Particular solutions in a convex quadrilateral

The vertices are A(0, 0), B(6, 1), C(5, 5) and D(1, 5), anticlockwise. Enclose the lowest eigenvalues of the continuum −∇² with hard walls.

Bounds are rounded outwards (lower ones down, upper ones up), and the relative error ε is rounded up.

In polar coordinates about a corner, with θ = 0 on the next side and continuous across the polygon, write [ν] = J_ν(0.946r) sin νθ. If ν is a multiple of 180°/angle, this vanishes on both adjacent sides. The sum u of the terms below solves −∇²u = 0.946²u exactly, and is fitted to be small on the walls. Every fit starts from an accurate finite-element estimate of the level.

corner | angle | terms | r, θ at (3, 2.5) | value there
A | 69.23° | −0.04[2.600] + 0.19[5.200] | 3.905, 30.3° | −0.0119
B | 85.43° | −0.84[2.107] + 0.33[4.214] + 1.48[6.321] | 3.354, 49.4° | −0.4213
C | 104.04° | 2.24[1.730] + 0.73[3.460] − 2.23[5.190] | 3.202, 51.3° | 1.1891
D | 101.31° | 0.44[1.777] − 0.07[3.553] − 0.85[5.330] | 3.202, 50.0° | 0.2417

side | u at its midpoint, corner by corner | proved bound on its size along the side
AB | −0.006 + 0.024 = 0.018 | 0.021
BC | 0.064 − 0.066 = −0.002 | 0.021
CD | −0.059 + 0.065 = 0.006 | 0.028
DA | −0.016 + 0.015 = −0.001 | 0.028

On the disc of radius 1.95 about (3, 2.5), the angular mean of u is 0.9976 J₀(0.946r), whose square integrates to 0.9976²π×1.95²(J₀² + J₁²), with J₀ = 0.3140 and J₁ = 0.5819 at the rim. So ‖u‖ ≥ 2.27. Then ε = (wall maximum)√area/‖u‖ ≤ 0.028√22.5/2.27 ≤ 0.059, and Moler–Payne puts a level between 0.946²/(1 ± ε), in [0.845, 0.952]. It is λ₁, since finite elements prove λ₂ ≥ 2.04. Longer sums, with the wavenumber refitted, give:

terms | relative error ε | lower | upper | time
16 | 0.012 | 0.887 | 0.909 | 80 ms
24 | 0.0011 | 0.8971 | 0.8992 | 0.1 s
32 | 5.3×10⁻⁵ | 0.898100 | 0.898196 | 0.1 s
40 | 6.7×10⁻⁶ | 0.898142 | 0.898155 | 0.2 s
48 | 1.3×10⁻⁶ | 0.8981470 | 0.8981495 | 0.1 s

With one corner left out and all 32 terms placed at the others, ε is 0.0023 without C (ν = 1.730), 0.0013 without D (ν = 1.777), 0.00019 without B (ν = 2.107) and 0.00018 without A (ν = 2.600).

Higher levels are enclosed in the same way, and numbered by finite-element bounds on their neighbours.

level | the one before ≤ | the next ≥ | ε, 48 terms | enclosure
2 | 0.899 | 2.36 | 1.4×10⁻⁶ | 2.0676039 to 2.0676098
3 | 2.07 | 3.53 | 4.4×10⁻⁷ | 2.3882053 to 2.3882075
4 | 2.39 | 3.96 | 9.6×10⁻⁷ | 3.5808780 to 3.5808850